The best shape of cluster for the Hubbard model with exchange on the stub chain at n = 1

Spin-½ electrons move on an infinite one-dimensional lattice with sites A, B and C in each cell. Each cell's bonds, with the far end's cell offset in brackets, are of two types:
  α (backbone): A–B, B–A(1), with t = 1, J = 2
  β (stubs): A–C, with t = 0.5, J = 0.5
Coordination numbers are 3 for A, 2 for B, and 1 for C.

  H = Σ_bonds [−t T_ij + J S_i·S_j] + Σ_sites (U/2) q_i²,

with T_ij = Σ_σ (c†_iσ c_jσ + h.c.), q_i = n_i − 1 and S_i the spin at i. Here U = 4. There is n = 1 electron per site, and e is the ground-state energy per site.

Which of these clusters of five sites gives the highest lower bound on e? Sites are named by position, so B1 is site B of cell 1.
  (a) A0 B0 C0 A1 C1
  (b) A0 B0 C0 A1 B1
  (c) A0 B0 A1 B1 C1

Bounds are rounded outwards (lower ones down, upper ones up). Gaps come from the printed numbers.

Averaging a ground state over the lattice's symmetries keeps its energy and gives equivalent terms equal means. So if a cluster operator h has the same total coefficient, for each type of term, as one cell of H, then 3e = ⟨h⟩, which is at least the lowest level λ of h over all sectors of particle number and Sᶻ. Particle–hole symmetry makes a chemical potential unnecessary. A cluster's means refer to the lowest state of h, or to a mixture if there are several. A cell has two α bonds and one β bond, so with the sites numbered as listed, equal weights are:
cluster | bonds | shape | weight of a bond (α, β) | of a site (A, B, C)
(a) | α 12 24, β 13 45 | path | 1, 1/2 | 1/2, 1, 1/2
(b) | α 12 24 45, β 13 | path | 2/3, 1 | 1/2, 1/2, 1
(c) | α 12 23 34, β 35 | tree | 2/3, 1 | 1/2, 1/2, 1

Upper bounds come from trial states. Uncorrelated sites, filled at random so as to minimize just the on-site terms, have energy 0. A Hartree–Fock state (local spins up to 0.49, a net spin of 0.17 per site) gives e ≤ −0.6770. Matrix-product states of bond dimension 16 and 40 give e ≤ −0.9022 and −0.9025, the last with Sᶻ = 1/2 per cell. A gap is the distance from a lower bound to −0.9025, relative to the energy 0.9025 gained over the uncorrelated sites.

N lists the particle numbers in one optimal mixture, with uncertified probabilities.
cluster | equal weights | optimized weights | gap | N | seconds
(a) | −1.1115 | −1.1115 | 23% | 5 | <0.1
(b) | −1.1341 | −1.0595 | 17% | 4 (0.024), 5 (0.952), 6 (0.024) | 0.1
(c) | −1.1243 | −0.9971 | 10% | 5 (0.99), others (0.01) | 0.2

Cluster (c) is best after optimization, while with equal weights (a) is best. Reweighting helps (c) most, by 0.1272.

The weights of (b) round to
  h = −0.71 T_12 − 0.91 T_24 − 0.38 T_45 − 0.5 T_13 + 1.51 S_1·S_2 + 1.66 S_2·S_4 + 0.83 S_4·S_5 + 0.5 S_1·S_3 + 0.43 q_1² + 1.57 q_4² + 2.24 q_2² − 0.24 q_5² + 2 q_3².
With 0, 1, 2, … electrons the lowest levels are about 6.00, 2.96, 0.07, −2.05, −3.172, −3.179, −3.172, −2.05, 0.07, 2.96, 6.00. The proved minimum gives e ≥ −3.1787/3 ≥ −1.0596. A separate certificate, not shown, has less rounded coefficients, and its own minimum over all particle numbers gives −1.0595.

For (c), h is the sum over rows of the coefficient times the average of the operators.
operators | equal share | mean at equal shares (uncertified) | optimized coefficient, rounded
T_ij on α bonds, total −2:
  T_12 | 1/3 | 1.22 | −0.36
  T_23 | 1/3 | 0.49 | −1
  T_34 | 1/3 | 1.16 | −0.64
q_i² on A, total 2:
  q_1² | 1/2 | 0.12 | −0.23
  q_3² | 1/2 | 0.15 | 2.23
q_i² on B, total 2:
  q_2² | 1/2 | 0.14 | 1.94
  q_4² | 1/2 | 0.11 | 0.06
S_i·S_j on α bonds, total 4:
  S_1·S_2 | 1/3 | −0.60 | 0.31
  S_2·S_3 | 1/3 | −0.17 | 1.98
  S_3·S_4 | 1/3 | −0.56 | 1.71
The terms that leave no choice add −0.5 T_35 + 2 q_5² + 0.5 S_3·S_5.
The levels are about 6.00, 2.70, −0.62, −2.53, −2.986, −2.991, −2.986, −2.53, −0.62, 2.70, 6.00. The proved minimum gives e ≥ −2.9912/3 ≥ −0.9971. Equal weights let ⟨T_12⟩ exceed ⟨T_23⟩ by 0.73, and the optimum brings both to about 0.85.

The gap 0.0946 of (c) splits among the terms of H by the difference of their uncertified means:
term | coefficient per site | mean in the bound | in the best trial state | part of the gap
T_ij on α bonds | −2/3 | 0.84540 | 0.71565 | 0.087
T_ij on β bonds | −1/6 | 0.25322 | 0.31968 | −0.011
q_i² on A | 2/3 | 0.13007 | 0.11362 | −0.011
q_i² on B | 2/3 | 0.12256 | 0.10263 | −0.013
q_i² on C | 2/3 | 0.01149 | 0.01464 | 0.002
S_i·S_j on α bonds | 4/3 | −0.40997 | −0.36915 | 0.054
S_i·S_j on β bonds | 1/6 | −0.12403 | −0.20364 | −0.013

Two shapes can share H, each adding its own λ. Pairing (c) with (a) or (b) gains nothing at this precision.

Result: −0.9971 ≤ e ≤ −0.9025, a gap of 10%. The lower bound comes from cluster (c), as worked above. The best mean-field energy found, −0.6770, is too high by 0.2255 to 0.3201.

With U and J tripled, the optimized bounds become (a) −2.3180, (b) −2.2391 and (c) −2.1482, so the lead is unchanged.